31 electrons in a two-dimensional parabolic dot

N = 31 electrons have H = Σ½(pᵢ² + rᵢ²) + ΣV(rᵢⱼ) on ℝ², in oscillator units, with V = 0.25/r for each of 465 pair distances r. The ratio of the oscillator length to the effective Bohr radius is thus 0.25. E is the ground-state energy.

Bounds are rounded outwards (lower ones down, upper ones up), and the constants in the Onsager bound in the safe direction. Gaps come from the printed numbers.

Filling shells gives 2 × 1 + 4 × 2 + 6 × 3 + 8 × 4 + 10 × 5 + 1 × 6 = 116 for V = 0, of which 115 is internal. Keeping fractions x of the internal kinetic energy and y of the trap leaves 115√(xy).

Tangent: convexity in r² gives 1/r ≥ 3/(2 × 3) − r²/(2 × 3³). Over 465 pairs that uses 31 × 0.25/3³ = 0.28704 of the trap, so E ≥ 1 + 115√0.71296 + 174.375/3, at least 156.22.

Pairs: give them 0.02 of the kinetic energy and 0.3 of the trap, as 0.04p²/31 + 0.3r²/62 + 0.25/r each. Its levels are certified to be at least 0.1311 if even and 0.1313 if odd, and the Young diagram [2¹⁵,1] allows the most even pairs, (465 − 210)/2 = 127.5. So E ≥ 1 + 115√(0.98 × 0.7) + 127.5 × 0.1311 + 337.5 × 0.1313 ≥ 157.27. Giving them everything, as Hall and Post do, yields 120.54.

Onsager: centre a countercharge 31 on the centre of mass, ρ = 0, with surface density ∝ √(3.8² − ρ²). In the plane its potential is at least 23.25π(1 − ρ²/28.88)/3.8, and its self-energy is 288.3π/3.8. Spreading each electron on a sphere of radius 3.8/√93 costs at most √93/3.8. As field energy is positive, ΣV + 0.33279 × ½Σρᵢ² ≥ 0.25 × (357.521 − 78.672) up to rounding, so E ≥ 1 + 115√0.66721 + 69.712, at least 164.64.

From above, average the C(12, 1) determinants of least quanta at internal frequency Ω. By relative quanta q, with 1/r in units of √(πΩ/2):
q | pairs | ⟨1/r⟩ | product
0 | 8711/256 | 1 | 34.027
1 | 33051/256 | 1/2 | 64.553
2 | 177/4 | 1/2 | 22.125
3 | 7443/64 | 3/8 | 43.611
4 | 4015/128 | 3/8 | 11.763
5 | 8649/128 | 5/16 | 21.116
6 | 469/32 | 5/16 | 4.580
7 | 1491/64 | 35/128 | 6.370
8 | 819/256 | 35/128 | 0.875
9 | 315/256 | 63/256 | 0.303
The sum is 209.323, so the energy is 1 + 57.5(Ω + 1/Ω) + 65.587√Ω, and Ω = 0.78 gives E ≤ 177.50.

Relative to the shift 177.50 − 116, the gaps are 35% for the tangent, 33% for pairs and 21% for Onsager, so 164.64 ≤ E ≤ 177.50.

For other N:
N | free | tangent point | tangent bound | radius | Onsager | Ω | upper
15 | 40 | 2.5 | 50.74 | 3.3 | 51.34 | 0.82 | 56.32
30 | 110 | 3 | 148.00 | 3.8 | 155.73 | 0.78 | 168.04
32 | 122 | 3.05 | 164.51 | 3.85 | 173.66 | 0.78 | 187.05
62 | 328 | 3.6 | 465.19 | 4.5 | 509.05 | 0.74 | 540.08